Temple's inequality for Rydberg atoms with blockade on a triangle with a tail

The bonds ⟨ij⟩ are 1–2, 1–3, 2–3, 3–4. Each atom is 0 or 1 (excited, at energy δ), and bonded atoms are never both excited. Each allowed flip has amplitude −g. Enclose the lowest eigenvalue E₀ for
  (a) g = 1; δ = 1
  (b) g = 1; δ = −2
  (c) g = 3; δ = −4

Bounds on energies and overlaps are rounded outwards (lower ones down, upper ones up). Percentages come from the rounded numbers as printed.

(a) No off-diagonal element is positive, so by Perron–Frobenius some ground state is nonnegative and has every symmetry. Up to the site permutation (1 2), the amplitudes (with their weights) are ψ₁ on 0000 (1), ψ₂ on 1000 (2), ψ₃ on 0010 (1), ψ₄ on 0001 (1), ψ₅ on 1001 (2). The weight w counts the configurations that share an amplitude. H is symmetric for the squared norm Σ wψ², and ⟨H⟩ = Σ wψ(Hψ)/Σ wψ². On the amplitudes, H acts as
  (Hψ)₁ = −2ψ₂ − ψ₃ − ψ₄
  (Hψ)₂ = −ψ₁ + ψ₂ − ψ₅
  (Hψ)₃ = −ψ₁ + ψ₃
  (Hψ)₄ = −ψ₁ + ψ₄ − 2ψ₅
  (Hψ)₅ = −ψ₂ − ψ₄ + 2ψ₅

Delete row and column 1. What is left maps (2, 1, 3, 2) to (0, 1, −1, −1), so none of its levels is below the smallest entry-by-entry ratio of the second vector to the first (Barta). By interlacing, the second level of these equations is at least β = −1/2. Then ⟨(H − E₀)(H − β)⟩ ≥ 0 gives E₀ ≥ ⟨H⟩ − σ²/(β − ⟨H⟩), for a state of variance σ² with ⟨H⟩ < β (Temple), while E₀ ≤ ⟨H⟩.

ψ = (4, 2, 1, 2, 1) has Hψ = (−7, −3, −3, −4, −2), and
  ⟨ψ|ψ⟩ = 16 + 8 + 1 + 4 + 2 = 31
  ⟨ψ|Hψ⟩ = −28 − 12 − 3 − 8 − 4 = −55
  ⟨Hψ|Hψ⟩ = 49 + 18 + 9 + 16 + 8 = 100
So ⟨H⟩ = −55/31 ≤ −1.7741 and σ² = 100/31 − (55/31)² ≈ 0.0780. In terms of the three sums, Temple's bound is (β⟨ψ|Hψ⟩ − ⟨Hψ|Hψ⟩)/(β⟨ψ|ψ⟩ − ⟨ψ|Hψ⟩), so E₀ ≥ [−(1/2)·(−55) − 100]/[−(1/2)·31 + 55] = −145/79 ≥ −1.8355.

ψ = (11, 5, 4, 6, 3) has Hψ = (−20, −9, −7, −11, −5), and
  ⟨ψ|ψ⟩ = 121 + 50 + 16 + 36 + 18 = 241
  ⟨ψ|Hψ⟩ = −220 − 90 − 28 − 66 − 30 = −434
  ⟨Hψ|Hψ⟩ = 400 + 162 + 49 + 121 + 50 = 782
So ⟨H⟩ = −434/241 ≤ −1.8008 and σ² = 782/241 − (434/241)² ≈ 0.0018. Then E₀ ≥ [−(1/2)·(−434) − 782]/[−(1/2)·241 + 434] = −1130/627 ≥ −1.8023. This state's squared overlap with the ground state is at least (β − ⟨H⟩)/(β − E₀) (Eckart), and so by the lower bound at least 0.998.

Hence −1.8023 ≤ E₀ ≤ −1.8008, a gap of 0.083% of the trial energy's depth below the best unsymmetrized configuration (at 0). Numerically (uncertified) E₀ ≈ −1.80129, so the lower bound has 67% of the slack.

(b) Now
  (Hψ)₁ = −2ψ₂ − ψ₃ − ψ₄
  (Hψ)₂ = −ψ₁ − 2ψ₂ − ψ₅
  (Hψ)₃ = −ψ₁ − 2ψ₃
  (Hψ)₄ = −ψ₁ − 2ψ₄ − 2ψ₅
  (Hψ)₅ = −ψ₂ − ψ₄ − 4ψ₅

Delete row and column 5. What is left maps (5, 4, 4, 4) to (−16, −13, −13, −13), so β = −13/4.

ψ = (1, 1, 0, 2, 3) has Hψ = (−4, −6, −1, −11, −15), and
  ⟨ψ|ψ⟩ = 1 + 2 + 4 + 18 = 25
  ⟨ψ|Hψ⟩ = −4 − 12 − 22 − 90 = −128
  ⟨Hψ|Hψ⟩ = 16 + 72 + 1 + 121 + 450 = 660
So ⟨H⟩ = −128/25 = −5.12 and σ² = 660/25 − (128/25)² = 0.1856. Then E₀ ≥ [−(13/4)·(−128) − 660]/[−(13/4)·25 + 128] = −976/187 ≥ −5.2193.

ψ = (4, 5, 1, 9, 12) has Hψ = (−20, −26, −6, −46, −62), and
  ⟨ψ|ψ⟩ = 16 + 50 + 1 + 81 + 288 = 436
  ⟨ψ|Hψ⟩ = −80 − 260 − 6 − 414 − 1488 = −2248
  ⟨Hψ|Hψ⟩ = 400 + 1352 + 36 + 2116 + 7688 = 11592
So ⟨H⟩ = −2248/436 = −562/109 ≤ −5.1559 and σ² = 11592/436 − (2248/436)² ≈ 0.0032. Then E₀ ≥ [−(13/4)·(−2248) − 11592]/[−(13/4)·436 + 2248] = −4286/831 ≥ −5.1577. This state's squared overlap with the ground state is at least 0.999.

Hence −5.1577 ≤ E₀ ≤ −5.1559, a gap of 0.16% of the trial energy's depth below the best unsymmetrized configuration (at −4). Numerically E₀ ≈ −5.15674, so the lower bound has 53% of the slack.

(c) Now
  (Hψ)₁ = −6ψ₂ − 3ψ₃ − 3ψ₄
  (Hψ)₂ = −3ψ₁ − 4ψ₂ − 3ψ₅
  (Hψ)₃ = −3ψ₁ − 4ψ₃
  (Hψ)₄ = −3ψ₁ − 4ψ₄ − 6ψ₅
  (Hψ)₅ = −3ψ₂ − 3ψ₄ − 8ψ₅

Delete row and column 5. What is left maps (3, 2, 2, 2) to (−24, −17, −17, −17), so β = −17/2.

ψ = (2, 2, 1, 4, 4) has Hψ = (−27, −26, −10, −46, −50), and
  ⟨ψ|ψ⟩ = 4 + 8 + 1 + 16 + 32 = 61
  ⟨ψ|Hψ⟩ = −54 − 104 − 10 − 184 − 400 = −752
  ⟨Hψ|Hψ⟩ = 729 + 1352 + 100 + 2116 + 5000 = 9297
So ⟨H⟩ = −752/61 ≤ −12.3278 and σ² = 9297/61 − (752/61)² ≈ 0.4335. Then E₀ ≥ [−(17/2)·(−752) − 9297]/[−(17/2)·61 + 752] = −5810/467 ≥ −12.4412.

ψ = (6, 6, 2, 10, 11) has Hψ = (−72, −75, −26, −124, −136), and
  ⟨ψ|ψ⟩ = 36 + 72 + 4 + 100 + 242 = 454
  ⟨ψ|Hψ⟩ = −432 − 900 − 52 − 1240 − 2992 = −5616
  ⟨Hψ|Hψ⟩ = 5184 + 11250 + 676 + 15376 + 36992 = 69478
So ⟨H⟩ = −5616/454 = −2808/227 ≤ −12.3700 and σ² = 69478/454 − (5616/454)² ≈ 0.0173. Then E₀ ≥ [−(17/2)·(−5616) − 69478]/[−(17/2)·454 + 5616] = −3106/251 ≥ −12.3746. This state's squared overlap with the ground state is at least 0.998.

Hence −12.3746 ≤ E₀ ≤ −12.3700, a gap of 0.11% of the trial energy's depth below the best unsymmetrized configuration (at −8). Numerically E₀ ≈ −12.37114, so the lower bound has 75% of the slack.